Ground-state conditions on ⟨X⟩ for the mixed-field Ising antiferromagnet on the dice lattice, g = 2, h = 3

Spins 1/2 with Pauli matrices X, Y, Z sit on the infinite dice lattice (the dual of the tiling 3.6.3.6). Its 2D cell has three sites (A, B1, B2), and B1(1,0) is B1 shifted by (1,0) cells. Each cell's six bonds are equivalent, with J = 1: A–B1, A–B1(1,0), A–B1(0,1), A–B2, A–B2(−1,0), A–B2(0,−1).
H = Σ J ZᵢZⱼ − h Σ Xᵢ − g Σ Zᵢ counts each bond once, with g = 2 and h = 3. Bound x(B), the mean of ⟨X⟩ over the B sites, from both sides, for every periodic state that has the least energy per site, e.

Bounds and ranges are rounded outwards (lower ends down, upper ends up). Widths and percentages come from the printed numbers.

Let z be the mean of ⟨ZZ⟩ over the bonds, x(A), x(B) those of ⟨X⟩ over each letter's sites and m(A), m(B) those of ⟨Z⟩ over each letter's sites. Then e = 2z − x(A) − 2x(B) − (2/3)m(A) − (4/3)m(B). A ground state is stationary, ⟨[H, O]⟩ = 0 for any local O. It is also stable, ⟨P†[H, P]⟩ ≥ 0, as no local operator P can lower its energy (Bratteli–Kishimoto–Robinson). Both conditions are linear in the state, so they survive averaging over symmetries.

Call B1 site 0 and its neighbours A, A(−1,0), A(0,−1) sites 1 to 3. Then
  [H, Z₀]/2i = 3Y₀
  [H, Y₀]/2i = 2X₀ − 3Z₀ − X₀Z₁ − X₀Z₂ − X₀Z₃
For P = aZ₀ + ibY₀, stability reads a²(3x(B)) + 2ab(3) + b²(2m(B) + 3x(B) − 3z) ≥ 0 for all real a and b. In particular a = ±b gives 6x(B) + 2m(B) − 3z + 6 ≥ 0 and 6x(B) + 2m(B) − 3z − 6 ≥ 0.
Stationarity of Y₀Z₁, with equivalent strings merged, is
  −x(B) + 2⟨X₀Z₁⟩ + 3⟨Y₀Y₁⟩ − 3z − 2⟨X₀Z₁Z₂⟩ = 0.

Any state bounds e from above. These repeat a unit along the given cell vectors, perhaps with commuting or disjoint gates on top, so that interval arithmetic can evaluate them on the infinite lattice.
optimized unit | repeated by | e ≤
three unentangled spins | (1,0) (0,1) | −3.6346
three spins with 6 commuting gates exp(−iθSᶻSᶻ), one a bond, in local axes | (1,0) (0,1) | −3.6606
one 15-site cluster | (2,−3) (1,1) | −3.6530
one 12-site cluster joined by three 4-site gates | (2,0) (0,2) | −3.6621

The matrix ⟨P†Q⟩ over any list of operators is positive semidefinite in every state. A ground state averaged over symmetries keeps its energy, so entries can be equated under translations and 12 point operations, and many vanish or coincide by spin symmetries and time reversal. Optimizing over the remaining entries, or moments, is a semidefinite program, whose dual certificate is verified in interval arithmetic. Lists are centred on A and B1, with 1 included, and reach is the sum of an operator's sites' distances from the centre, in bonds. This positivity uses X, Y, Z to reach 4 (129+147); H's own bond strings to reach 5 (42+39); other Pauli strings on bonds to reach 1 (48+24). Stability uses X, Y, Z to reach 2 (39+48); bond strings to reach 1 (54+27). The equations come from those short products O of two listed operators whose commutator needs no new moment. Each row minimizes and maximizes x(B), and also e where no trial energy is assumed.
row | constraints | moments | equations | x(B) | width, of the possible 2 | e | seconds for x(B)
1 | positivity, and e at most the unentangled state's | 765 | 0 | 0.505 to 0.749 | 12% | ≥ −3.6634 | 5
2 | positivity, and e at most the best trial state's | 765 | 0 | 0.603 to 0.655 | 2.6% | ≥ −3.6634 | 6
3 | positivity and stationarity, with no trial state | 765 | 47 | −0.930 to 0.914 | 92% | −3.6634 to 4.7602 | 4
4 | row 3, and stability for P on one site | 765 | 47 | 0.611 to 0.720 | 5.5% | −3.6634 to −3.5277 | 4
5 | row 3, and stability for sums of one-site operators | 765 | 47 | 0.623 to 0.657 | 1.7% | −3.6634 to −3.6199 | 5
6 | row 5, with bond strings in those sums | 1340 | 147 | 0.626 to 0.632 | 0.30% | −3.6633 to −3.6591 | 10
7 | row 6 without stationarity | 1340 | 0 | 0.625 to 0.640 | 0.75% | −3.6634 to −3.6548 | 11
8 | row 6, and e at most the best trial state's | 1340 | 147 | 0.626 to 0.631 | 0.25% | ≥ −3.6633 | 10
9 | row 8 with longer lists | 3574 | 477 | 0.627 to 0.630 | 0.15% | ≥ −3.6630 | 110

Row 9 takes H's own bond strings to reach 7 (72+72); other Pauli strings on bonds to reach 3 (144+144) for positivity and X, Y, Z to reach 4 (129+147) for stability. The trial energy alone (row 2) leaves a window of 0.052, stability and stationarity alone (row 6) leave 0.006, and together (row 8) they leave 0.005. With no wavefunction at all, the conditions prove e ≤ −3.6591, which beats the unentangled state but not the best one.

The rows' certificates aren't printed. Row 9 gives the best lower bound on e, and a trial state the best upper one. So −3.6630 ≤ e ≤ −3.6621. Diagonalizing 12 sites with periods (2,−2) (1,1) gives an uncertified −3.6643, which the lower bound rules out for the infinite lattice.
The result is 0.627 ≤ x(B) ≤ 0.630, from row 9. The unentangled state has 0.595, which is ruled out, and the best trial state has 0.627. Row 8 also bounds other symmetry-averaged means:
mean | proved range
z | −0.517 to −0.511
x(A) | 0.763 to 0.768
m(A) | −0.624 to −0.611
ZZ on A–A(1,0) (2 steps apart) | 0.393 to 0.403
ZZ on A–B1(1,1) (3 steps apart) | −0.484 to −0.475
ZZ on A–B1(−1,0) (3 steps apart) | −0.484 to −0.473

At other fields, row 6 needs no trial state to give:
h | x(B) | e | width of e's range, relative to its lower end
1 | 0.200 to 0.883 | −2.7753 to −1.5093 | 46%
2 | 0.407 to 0.420 | −3.1047 to −3.0901 | 0.47%
4 | 0.823 to 0.827 | −4.4399 to −4.4373 | 0.059%
5 | 0.914 to 0.916 | −5.3447 to −5.3437 | 0.019%
7 | 0.963 to 0.965 | −7.2581 to −7.2578 | 0.0041%